Relaxation rate of a facilitated spin chain with a softened constraint

In equilibrium the sites of an infinite chain independently hold 0 or 1, with probabilities 1/2 and 1/2. Site i is redrawn at rate 1 if all of {i − 1, i + 1} are 1, and at rate 1/10 otherwise. Bound the generator's gap Δ.

All bounds are rounded outwards (lower ones down, upper ones up). The percentage width comes from the printed bounds, as does the percentage after “at least”, which is rounded down.

Minus the generator is H = Σhᵢ, where hᵢ = g(1 − average over site i), and the rate g depends on the context, which is written with a dot for that site. Comparison with independent sites gives Δ ≥ 1/10.

On 2 free sites (in parentheses) between fixed ones, the nonzero blocks of H are
0(00,01,10,11)0: [[2,−1,−1,0], [−1,2,0,−1], [−1,0,2,−1], [0,−1,−1,2]]/20, eigenvalues 0, 1/10 (×2), 1/5
0(00,01,10,11)1 (and 1 more with this spectrum): [[2,−1,−1,0], [−1,2,0,−1], [−1,0,11,−10], [0,−1,−10,11]]/20, characteristic polynomial x(10x − 1)(200x² − 240x + 31), eigenvalues 0, 1/10, (12 − √82)/20, (12 + √82)/20
1(00,01,10,11)1: [[2,−1,−1,0], [−1,11,0,−10], [−1,0,11,−10], [0,−10,−10,20]]/20, characteristic polynomial x(20x − 11)(20x² − 33x + 4), eigenvalues 0, (33 − √769)/40, 11/20, (33 + √769)/40

On 3 free sites, the slowest blocks of H are
0(000,001,010,011,100,101,110,111)0: [[3,−1,−1,0,−1,0,0,0], [−1,3,0,−1,0,−1,0,0], [−1,0,3,−1,0,0,−1,0], [0,−1,−1,3,0,0,0,−1], [−1,0,0,0,3,−1,−1,0], [0,−1,0,0,−1,12,0,−10], [0,0,−1,0,−1,0,3,−1], [0,0,0,−1,0,−10,−1,12]]/20, characteristic polynomial x(10x − 1)²(5x − 1)²(400x³ − 600x² + 188x − 15), eigenvalues 0, 1/10 (×2), 0.127, 1/5 (×2), 0.268, …
0(000,001,010,011,100,101,110,111)1 (and 1 more with this spectrum): [[3,−1,−1,0,−1,0,0,0], [−1,3,0,−1,0,−1,0,0], [−1,0,12,−10,0,0,−1,0], [0,−1,−10,12,0,0,0,−1], [−1,0,0,0,3,−1,−1,0], [0,−1,0,0,−1,12,0,−10], [0,0,−1,0,−1,0,12,−10], [0,0,0,−1,0,−10,−10,21]]/20, eigenvalues 0, 1/10, 0.124, 0.165, 0.235, …

A short certificate, checked exactly, is M = {h₁,h₂} + ΣᵢΣ_P aᵢ(P) g(P) Pᵢ ≥ 0, where h = Σg(P) P, with one projector P for each context:
context | g | a₁, a₂ | g − Σa
0·0 | 1/10 | 0, 0 | 0.1
0·1 | 1/10 | 0.02, −0.02 | 0.1
1·0 | 1/10 | −0.02, 0.02 | 0.1
1·1 | 1 | 0.4, 0.5 | 0.1
The anticommutators have total weight 1 at distance 1, as in H², and farther terms commute and have products ≥ 0. So the translates of M add up to at most H² − 0.1H, and Δ ≥ 0.1.

Upper bounds. A test function Σₓe^(ikx)uₓ gives Δ ≤ f/S, its Dirichlet form over its variance, per site. Below, [w] is 1 where the string w occurs and 0 elsewhere. For u = [00] at k = 0, f sums probability × rate × |change|² over one direction of each move that contributes: 0(1→0)0 1/8 × 1/20 × 4; 0(1→0)1 1/8 × 1/20 × 1; 1(1→0)0 1/8 × 1/20 × 1. S is the Fourier sum of the covariances at all distances. The best few distinct bounds from each length of string, with k the best multiple of π/2 or π/3 for each u:
u | mean | covariance at distance 0, 1, … | k | S | f | Δ ≤
[0] | 1/2 | 1/4 | 0 | 1/4 | 13/160 | 13/40
[00] | 1/4 | 3/16, 1/16 | 0 | 5/16 | 3/80 | 3/25
[11] | 1/4 | 3/16, 1/16 | π | 1/16 | 1/80 | 1/5
[000] | 1/8 | 7/64, 3/64, 1/64 | 0 | 15/64 | 11/320 | 11/75
[001] | 1/8 | 7/64, −1/64, −1/64 | π/2 | 9/64 | 7/320 | 7/45
[0000] | 1/16 | 15/256, 7/256, 3/256, 1/256 | 0 | 37/256 | 33/1280 | 33/185
[00000] | 1/32 | 31/1024, 15/1024, 7/1024, 3/1024, … | 0 | 83/1024 | 89/5120 | 89/415
[000001] | 1/64 | 63/4096, −1/4096, −1/4096, −1/4096, … | 0 | 53/4096 | 13/4096 | 13/53
Optimizing u on 2, 3, 7, 9 sites (2, 4, 64, 256 parameters, 0.4 s) gives Δ ≤ 0.1187, 0.117565, 0.117514, 0.117513 at k = 0.

Lower bounds. Let εₘ be the least nonzero level of m consecutive terms with the worst fixed boundary. Terms more than 1 apart commute, so their products are ≥ 0, and ‖h‖ ≤ 1. Squaring the block and adding its translates, as Knabe did, then gives Δ ≥ (mεₘ − 1)/(m − 1), which no length below makes positive. Gosset and Mozgunov's weights j(m + 1 − j) on the terms give (75/77)(ε₈ − 1/15) at m = 8. More flexibly, a semidefinite program makes Σᵢⱼhᵢhⱼ/(m − |i − j|) − γΣhᵢ/m + Y⊗1 − 1⊗Y ≥ 0 on the block, where Y acts on the excited states of m − 1 terms, within each class of strings that they connect. Over all translates Y cancels and only distant products are missing, so H² ≥ γH and Δ ≥ γ.
m | largest matrix | εₘ ≥ | that boundary | Gosset–Mozgunov | unknowns in Y | γ | seconds
2 | 4 | 1/10 | 0…0 | none | 4 | 0.1139 | 0.01
3 | 8 | 1/10 | 0…0 | none | 24 | 0.11730 | 0.01
4 | 16 | 1/10 | 0…0 | none | 112 | 0.117481 | 0.03
5 | 32 | 1/10 | 0…0 | none | 480 | 0.117508 | 0.09
6 | 64 | 1/10 | 0…0 | none | – | not run | <0.01
7 | 128 | 0.099999 | 0…0 | 0.0166 | – | not run | 0.03
8 | 256 | 0.099999 | 0…0 | 0.0324 | – | not run | 0.1

What mattered at m = 5. Each version of that inequality is limited by a worst block state (uncertified), whose products at distance 0, 1, … add up to about the best γ, in units of its energy. With Y = 0 it has 50, ≈0, ≈0, ≈0, 50% of its energy on successive terms (averaged over degenerate states), whereas Y forces equal shares.
version | % of its energy in the leading contexts | products by distance | γ
Y = 0 | 0·0: 50, 0·1: 25, 1·0: 25 | 0.1000, ≈0, ≈0, ≈0, ≈0 | 0.0999
no products beyond distance 1 | 0·0: 49, 0·1: 25, 1·0: 25, 1·1: 1 | 0.110, 0.005 | 0.1145
full | 0·0: 57, 0·1: 21, 1·0: 21, 1·1: 1 | 0.110, 0.006, 0.001, 0.0001, ≈0 | 0.117508

So 0.117508 ≤ Δ ≤ 0.117513, a width of 0.0043% of the upper bound. The level ε₈ ≤ 0.100001, with 50, ≈0, ≈0, ≈0, ≈0, ≈0, ≈0, 50% of its energy on successive terms (averaged over its degenerate states), lies at least 14% below Δ: the ends put it inside the bulk gap.